Bounds on the lowest ²E and ⁴A₂ levels of three electrons on charges 1, 1, 1 and 1/2 (regular tetrahedron, R = 2 bohr)

Three electrons move in the continuum around fixed point charges: X(1), X(2), X(3) and X(4) form a regular tetrahedron of edge R, where R = 2. In atomic units Ĥ = h₁ + h₂ + h₃ + 1/r₁₂ + 1/r₁₃ + 1/r₂₃, with h = −∇²/2 − 1/r_X(1) − 1/r_X(2) − 1/r_X(3) − (1/2)/r_X(4). Energies omit the Coulomb energy among the centres, 3·(1/2)/2 + 3·1/2 = 2.25. The point group is C3v, with X(1) at (0.58, 1.00, −0.23), X(2) at (0.58, −1.00, −0.23), X(3) at (−1.15, 0, −0.23) and X(4) at (0, 0, 1.40). In each of the sectors ²E (transforming like x) and ⁴A₂ (transforming like y(3x² − y²)), the levels are E₀ ≤ E₁ ≤ …, with each multiplet counted once. Enclose E₀.

Bounds are rounded outwards (lower ones and ρ down, upper ones up). Percentage gaps come from the printed numbers.

The simplest bound unites the centres. With the hydrogen-like g_A = −∇²/2 − 3.5/r_A, h = (2/7)g_X(1) + (2/7)g_X(2) + (2/7)g_X(3) + (1/7)g_X(4), so dropping the repulsion and filling each g's shells gives at least −13.78125 for doublets (1s² 2s) and −9.1875 for quartets (1s 2s 2p). The states of h below −0.309 are counted by the eigenvalues above 1 of its Birman–Schwinger kernel. Expanding that in 1540 Sturmians, with a bound on the rest, shows that eigenvalue number 30 is at most 0.943, so there are only 29: 10×a₁ + 9×e + a₂. Gaussian orbitals |i⟩ approximate those, and 2×a₁ + 2×e more allow for correlation. Bounds on their residuals prove h ≥ Σ eᵢ|i⟩⟨i| − 0.309(1 − P), where P projects on all 35. These are the main ones used below, with their radius about the centre of charge, their mean inverse distance from each kind of centre (which shows where they sit) and their e:

orbital | √⟨r²⟩ | ⟨1/r_X(1)⟩ | ⟨1/r_X(4)⟩ | e
1a₁ | 1.41 | 0.79 | 0.61 | −2.0054
1e | 1.91 | 0.71 | 0.47 | −1.3447
2a₁ | 2.18 | 0.49 | 0.76 | −1.1425
2e | 3.2 | 0.40 | 0.35 | −0.7025
3e | 3.5 | 0.34 | 0.36 | −0.6468
4e | 4.4 | 0.31 | 0.26 | −0.5961

Without repulsion a configuration has its bare energy, the sum of its e. Bazley's projection restores part of the repulsion: by Cauchy–Schwarz, 1/r₁₂ is at least the operator that is (Q r₁₂ Q)⁻¹ on a set Q of orbital pairs and 0 elsewhere. One use of it is to split Ĥ into pairs, as half the sum of hᵢ + hⱼ + 2/rᵢⱼ. Each term is then above −2.532 (³E) as a triplet and −2.884 (¹A₁) as a singlet. That gives (3/4)(−2.532 − 2.884) ≥ −4.062 for doublets, which have on average 3/2 pairs of each kind, and (3/2)(−2.532) ≥ −3.798 for quartets, whose three pairs are all triplets. With the three projected repulsions kept together, a state with an electron outside P is only known to lie above the other two electrons' bound plus that electron's −0.309. That is a ceiling on the bounds, at −3.408 − 0.309 = −3.717 for doublets and −2.927 − 0.309 = −3.236 for quartets. With all pairs in Q, the sectors with the lowest bounds are:

sector | lowest configuration | bare | configurations | E₀ ≥
²E | (1a₁)² 1e | −2.0054 − 2.0054 − 1.3447 = −5.3555 | 4763 | −3.866
²A₁ | (1a₁)² 2a₁ | −2.0054 − 2.0054 − 1.1425 = −5.1533 | 2597 | −3.753
²A₂ | 1a₁ (1e)² | −2.0054 − 1.3447 − 1.3447 = −4.6948 | 2157 | ceiling
⁴A₂ | 1a₁ (1e)² | −2.0054 − 1.3447 − 1.3447 = −4.6948 | 1078 | −3.472
⁴E | 1a₁ 1e 2a₁ | −2.0054 − 1.3447 − 1.1425 = −4.4926 | 2178 | −3.318
⁴A₁ | 1a₁ 1e 2e | −2.0054 − 1.3447 − 0.7025 = −4.0526 | 1111 | ceiling

The next bare energies in ²E are (1a₁)² 2e at −4.7133, 1a₁ (1e)² at −4.6948 and (1a₁)² 3e at −4.6576. The next bare energies in ⁴A₂ are 1a₁ 1e 2e at −4.0526, 1a₁ 1e 3e at −3.9969 and 1a₁ 1e 4e at −3.9462. With Q limited to pairs of the lowest orbitals (55 s in all), the ceiling and the first two levels' bounds are:

orbitals | ²E ceiling | E₀ ≥ | E₁ ≥ | ⁴A₂ ceiling | E₀ ≥ | E₁ ≥
3 | −3.756 | −4.150 | −4.095 | −3.457 | −3.655 | −3.599
4 | −3.751 | −4.145 | −4.089 | −3.261 | −3.655 | −3.599
5 | −3.740 | −4.133 | −4.078 | −3.255 | −3.648 | −3.593
8 | −3.739 | −4.077 | −4.026 | −3.251 | −3.589 | −3.539
13 | −3.735 | −3.894 | −3.819 | −3.247 | −3.495 | −3.330
18 | −3.732 | −3.890 | −3.805 | −3.245 | −3.491 | −3.317
29 | −3.731 | −3.886 | ceiling | −3.243 | −3.488 | ceiling
32 | −3.719 | −3.872 | ceiling | −3.238 | −3.476 | ceiling
35 | −3.717 | −3.866 | ceiling | −3.236 | −3.472 | ceiling

For a normalized ψ of K symmetrized correlated Gaussians, λ = ⟨Ĥ⟩ is an upper bound and r = (Ĥ − λ)ψ is the residual. If λ < ρ ≤ E₁, then (Ĥ − E₀)(Ĥ − ρ) ≥ 0, which gives Temple's E₀ ≥ λ − ‖r‖²/(ρ − λ). Even with half its kinetic energy, h is certified to stay above −2.6. So with T the electrons' kinetic energy and any s > 0, Ĥ + c ≥ (T + s)/2 for c = 7.8 + s/2. Dividing the product by Ĥ + c discounts the residual's short wavelengths, and gives the weighted bound E₀ ≥ λ − μ(ρ + c)/(ρ − λ) for a certified μ ≥ 2⟨r|(T + s)⁻¹|r⟩. Both norms are rounded up far enough to cover the rounding of λ.

²E has ρ = −3.717, s = 2 and c = 8.8:

K | λ | ‖r‖² | μ | Temple's bound | weighted bound | seconds
1 | −3.670 | 1.28 | 0.211 | no bound | no bound | 0.2
2 | −3.745 | 1.07 | 0.114 | −42.0 | −24.441 | 0.3
4 | −3.775 | 0.744 | 0.0624 | −16.7 | −9.244 | 0.8
8 | −3.802 | 0.599 | 0.0300 | −10.85 | −5.596 | 2.5
16 | −3.809 | 0.401 | 0.0168 | −8.17 | −4.738 | 6.8
32 | −3.817 | 0.234 | 0.00545 | −6.16 | −4.095 | 23
64 | −3.8194 | 0.140 | 0.00160 | −5.19 | −3.8989 | 82

In the last row ρ − λ = 0.1024, so the weighted bound subtracts 0.00160·5.083/0.1024 ≤ 0.0795.

⁴A₂ has ρ = −3.236, s = 2 and c = 8.8:

K | λ | ‖r‖² | μ | Temple's bound | weighted bound | seconds
1 | −3.315 | 1.20 | 0.183 | −18.6 | −16.204 | 0.3
2 | −3.402 | 0.981 | 0.0742 | −9.32 | −5.890 | 0.4
4 | −3.428 | 0.662 | 0.0318 | −6.88 | −4.350 | 0.9
8 | −3.440 | 0.499 | 0.0150 | −5.89 | −3.850 | 2.7
16 | −3.446 | 0.312 | 0.00499 | −4.94 | −3.579 | 6.9
32 | −3.4483 | 0.131 | 0.00122 | −4.066 | −3.4803 | 27
64 | −3.44881 | 0.0770 | 0.000355 | −3.811 | −3.45810 | 85

In the last row ρ − λ = 0.21281, so the weighted bound subtracts 0.000355·5.564/0.21281 ≤ 0.00929.

Here are the lower bounds together. In brackets is each one's gap to the best upper bound, relative to the ionization energy (the ion's ground energy, from a separate trial function, less this level's upper bound: −3.382 + 3.819 = 0.437 for ²E) and the mean electron repulsion (1.139 for ⁴A₂).

method | ²E | ⁴A₂
united centres | −13.782 (2280%) | −9.188 (504%)
bare | −5.3555 (352%) | −4.6948 (109%)
pairs | −4.062 (56%) | −3.798 (31%)
Bazley, 35 orbitals | −3.866 (11%) | −3.472 (2.0%)
Temple | −5.19 (314%) | −3.811 (32%)
weighted | −3.8989 (18%) | −3.45810 (0.82%)
E₀ ∈ | [−3.866, −3.8194] | [−3.45810, −3.44881]

⁴A₂ − ²E is in [0.36130, 0.41719], and the first row whose bound on ⁴A₂ proves that order is "pairs". Adding 2.25 for the centres puts ²E below −1.569, at least 0.069 below separated centres with one 1s electron on a charge 1, one 1s electron on another charge 1 and one 1s electron on another charge 1 (−1/2 − 1/2 − 1/2 = −1.5), which is not the only way to break up. Adding 2.25 for the centres puts ⁴A₂ above −1.209, at least 0.291 above separated centres with one 1s electron on a charge 1, one 1s electron on another charge 1 and one 1s electron on another charge 1. The lowest doublet is ²E, as the same methods give ²A₁ ≥ −3.753 and at least −3.717 in every other sector. The lowest quartet is ⁴A₂, as the same methods give ⁴E ≥ −3.318 and at least −3.236 in every other sector. The last trial functions have these means, which are not bounds (Σ runs over the electrons or their pairs, and equivalent centres are averaged):

state | kinetic energy | r₁₂ | Σ1/rᵢⱼ | Σ1/r_X(1) | Σ1/r_X(4)
²E | 1.703 | 2.77 | 1.337 | 2.023 | 1.581
⁴A₂ | 2.082 | 3.02 | 1.139 | 1.982 | 1.445